Stability against breakup of charges (−1, +3, −1, −1, −1) of masses (3, 1.5, 1, 1, 1) in a plane

Five point charges move in a continuous plane, with H = Σ pᵢ²/2mᵢ + Σᵢ<ⱼ qᵢqⱼ/rᵢⱼ and ħ = 1. Particles 1 to 5 have charges −1, +3, −1, −1, −1 and masses 3, 1.5, 1, 1, 1. E is the bottom of the spectrum, at zero total momentum. No exclusion principle is imposed, as if identical particles were bosons or all had different internal states. Labels such as 12 name groups of particles. Is there a bound state, and by how much?

All bounds are rounded outwards (lower ones down, upper ones up), with T and the required −V rounded up. Percentages come from the printed numbers and, except the first trial function's, are rounded down.

By the HVZ theorem the continuum starts at the lowest breakup into two fragments. A trial energy proves binding only against lower bounds on those. A fragment with no attraction counts as 0, and a pair with attraction −g/r and ν = 1/mᵢ + 1/mⱼ has −2g²/ν. Triples are bounded below by a verified local energy (Barta) or by their pairs, and quadruples by a splitting into triples. Upper bounds come from Gaussians or from their own breakups. Rounded outwards:
12: g = 3, ν = 1, energy −18
23, 24, 25: g = 3, ν = 5/3, energy −10.8
123, 124, 125: [−24.7599, −24.6830], at least 37% below its pair 12
234, 235, 245: [−18.0372, −17.9439], at least 66% below its pair 23
1234, 1235, 1245: [−28.8485, −28.0491]
2345: [−22.4884, −21.8539]

The breakups, up to symmetry, are:
fragments | their charges | energy
1234 + 5 | 0, −1 | [−28.8485, −28.0491]
123 + 45 | +1, −2 | [−24.7599, −24.6830]
2345 + 1 | 0, −1 | [−22.4884, −21.8539]
345 + 12 | −3, +2 | −18
234 + 15 | +1, −2 | [−18.0372, −17.9439]
134 + 25 | −3, +2 | −10.8
1345 + 2 | −4, +3 | 0
The lowest is 1234 + 5.

A first trial function is exp(−Σ aᵢⱼrᵢⱼ²), with a₁₂ = 14, a₂₃ = a₂₄ = a₂₅ = 1.1 and the rest zero. Its kinetic energy is Σaν ≈ (14 × 1 + 3 × 1.1 × 5/3) ≈ 19.50. Each ⟨1/r⟩ is √(2π/Ω), where Ω is the pair's resistance in a network of conductances aᵢⱼ: Ω₁₂ = 0.07143, Ω₁₃ = Ω₁₄ = Ω₁₅ = 0.9805, Ω₂₃ = Ω₂₄ = Ω₂₅ = 0.9091, Ω₃₄ = Ω₃₅ = Ω₄₅ = 1.818. The potential energy is −3 × 9.379 + 3 × 2.531 − 9 × 2.629 + 3 × 1.859 ≈ −38.63. The total, about −19.13, is 34% short of −28.8485.

Sums of such Gaussians, symmetrized and with every aᵢⱼ locally optimized as a random search adds terms, under a growing cap on their widths, give in ball arithmetic the upper bounds U. Margins are relative, and rounded down.
Gaussians | U | margin below −28.8485 | below −28.0491 (no proof) | seconds
1 | −22.40 | −22.4% | −20.2% | 0.02
4 | −27.82 | −3.57% | −0.817% | 0.1
12 | −28.77 | −0.273% | 2.57% | 0.6
35 | −28.9684 | 0.415% | 3.27% | 1.7
100 | −28.9989 | 0.521% | 3.38% | 6.2
300 | −29.0029 | 0.535% | 3.40% | 35

U first passes −28.8485 with 35 Gaussians. The system is bound, by at least 0.154. A separate splitting of H into triples gives E ≥ −31.359, so the binding energy is at most 3.31.

In the last trial state (⟨1/r⟩ is rounded so as to raise the energy, and ⟨r⟩ is uncertified):
pairs | qᵢqⱼ | ⟨1/r⟩ | ⟨r⟩ | ⟨r⟩ of the pair alone
12 | −3 | 11.372 | 0.180 | 0.167
13, 14, 15 | +1 | 3.6659 | 0.528 | –
23, 24, 25 | −3 | 4.6422 | 0.506 | 0.278
34, 35, 45 | +1 | 2.2985 | 0.765 | –
Its potential energy is thus V ≤ −58.002, and its kinetic energy is found to be T ≤ 17.081/m₁ + 21.567/m₂ + 2.9775/m₃ + 2.9775/m₄ + 2.9775/m₅. For other masses the same state, best dilated, gives E ≤ −V²/(4T). That proves binding if it's below each breakup whose fragments don't have opposite charges, since a 1/r tail binds any that do. For a fragment of three or more, lighter particles keep the lower bound, and ones f times as heavy at worst multiply it by f. For example:
change | T | E ≤ | those breakups ≥ | verdict
m₁ × 0.97 | 29.181 | −28.822 | −28.849 (1234 + 5) | undecided
m₁ × 1.03 | 28.839 | −29.163 | −29.714 (1234 + 5) | undecided
m₂ × 0.97 | 29.449 | −28.559 | −28.849 (1234 + 5) | undecided
m₂ × 1.03 | 28.586 | −29.422 | −29.714 (1234 + 5) | undecided
m₃ × 0.97 | 29.097 | −28.905 | −28.849 (1234 + 5) | bound
m₃ × 1.03 | 28.918 | −29.084 | −29.714 (1234 + 5) | undecided
m₃, m₄ and m₅ × 0.97 | 29.281 | −28.723 | −28.849 (1234 + 5) | undecided
m₃, m₄ and m₅ × 1.03 | 28.744 | −29.260 | −29.714 (1234 + 5) | undecided
At the original masses it's enough that −V ≥ 57.854 > √(4 × 29.005 × 28.8485). The repulsions add up to at most 17.90 and can only raise thresholds, so they could all be 0.82% stronger.